Barta's bound for the XY model on a 19-site fragment of the simple cubic lattice

For 19 spins 1/2, H = Σ (SᵢˣSⱼˣ + SᵢʸSⱼʸ) over 24 bonds: the path 1–2–…–5, the path 9–10–…–13, 1–6, 2–14, 3–7, 3–15, 4–16, 5–8, 6–9, 7–11, 8–13, 10–17, 11–18, 12–19, 14–15, 15–16, 17–18, 18–19. Bound the lowest energy E with total Sᶻ = 1/2, and the step from E to the lowest energy with Sᶻ = 3/2.

Bounds are rounded outwards (lower ones down, upper ones up) unless marked “about”, and the stars' minima are rounded down. Errors and the step's range come from the printed bounds.

Rotating the sublattice {2,4,6,7,8,10,12,15,18} by π about z (Marshall) makes every exchange element −1/2, so E ≥ min Hψ/ψ for any ψ > 0 on the 92,378 configurations with 9 spins down. If a counts antiparallel bonds, ψ = 1 has Hψ/ψ = −0.5a. As a is at most 24 and averages 24×2×9×10/(19×18) = 240/19, −12 ≤ E ≤ −6.315.

Take ψ = tᵃ with t = 1.18. Exchanging an antiparallel bond's spins adds −½t^(the change in a) to the diagonal energy. The worst configuration at 12 of the 21 values of a:
a | configurations | down spins of the worst | Hψ/ψ
24 | 1 | {2,4,6,7,8,10,12,15,18} | −½(4t⁻² + 12t⁻³ + 2t⁻⁴ + 6t⁻⁵) ≥ −6.916
21 | 54 | {1,3,5,9,11,13,14,16,18} | −½(2t + 4t⁻¹ + 5t⁻² + 6t⁻³ + t⁻⁴ + 3t⁻⁵) ≥ −7.410
19 | 506 | {1,3,4,8,9,11,12,15,17} | −½(3t + 1 + 7t⁻¹ + 5t⁻² + 3t⁻³) ≥ −7.945
17 | 2764 | {1,5,7,9,11,13,14,16,18} | −½(t⁴ + 4t + 8t⁻¹ + 4t⁻²) ≥ −8.156
16 | 5415 | {1,4,5,9,11,12,14,15,18} | −½(2t² + 6t + 6t⁻¹ + 2t⁻²) ≥ −8.193
15 | 9246 | {1,4,5,9,11,12,14,16,18} | −½(t⁵ + 2t² + 4t + 6t⁻¹ + 2t⁻²) ≥ −8.157
13 | 15,204 | {1,2,5,8,10,11,14,16,18} | −½(t⁵ + t³ + 3t² + 4t + 4t⁻¹) ≥ −8.109
11 | 12,622 | {2,3,7,8,9,10,13,15,17} | −½(t⁵ + 3t³ + 3t² + 2t + 2t⁻¹) ≥ −7.725
9 | 4948 | {6,9…16} | −½(t⁵ + 5t³ + 3t²) ≥ −7.341
7 | 868 | {2,3,7,8,11…15} | −½(t⁵ + 5t³ + t²) ≥ −5.948
5 | 106 | {1,2,6,9,10,14,15,16,17} | −½(t⁵ + 4t³) ≥ −4.430
3 | 14 | {1,2,3,4,6,9,14,15,16} | −½(t⁴ + 2t³) ≥ −2.613
The other values of a give at least −8.187, so E ≥ −8.193. Raising t worsens the row a = 16, and lowering it a = 17. Numerically, those values of a hold 17% and 13% of the true state's weight.

For comparison, a star of d bonds with Sᶻ = m has its lowest level at −Δ/4 − ½√((d+1)²/4 + (Δ² − 1)m²) if |m| ≤ (d − 1)/2, where Δ = 0 is the zz coupling. Its polarized states, at Δd/4, lie higher. H is the sum of the stars of 2 and 4 bonds around {1,3,5,9,11,13,14,16,17,19}, with the minima −½√(1.5² − 1×0.5²) and −½√(2.5² − 1×0.5²), so E ≥ −8×0.708 − 2×1.225 = −8.114.

The eigenvector certifies −7.15966 ≤ E ≤ −7.15965. Barta's and Rayleigh's bounds, each optimized, with parameters counted after symmetry and errors relative to that upper end:
  tᵃ (1 parameter, 0.1 s): −8.191 (14%) and −6.924 (3.3%)
  a factor per bond and site (13 parameters, 0.4 s): −7.916 (11%) and −6.985 (2.4%)
  + pairs at distance 2 (24 parameters, 1 s): −7.602 (6.2%) and −7.109 (0.71%)
  + all pairs (51 parameters, 4 s): −7.318 (2.2%) and −7.1541 (0.078%)
Rayleigh's best t is about 1.224, and at its unrounded value Barta's bound is about −8.7.

With 8 spins down, such functions give [−7.176, −6.982]. So by them alone the step lies between −7.176 + 7.1541 = −0.0219 and −6.982 + 7.318 = 0.336, which doesn't even show its sign. That sector's eigenvector certifies [−6.98912, −6.98911], and the two eigenvectors narrow the difference to [0.17053, 0.17055].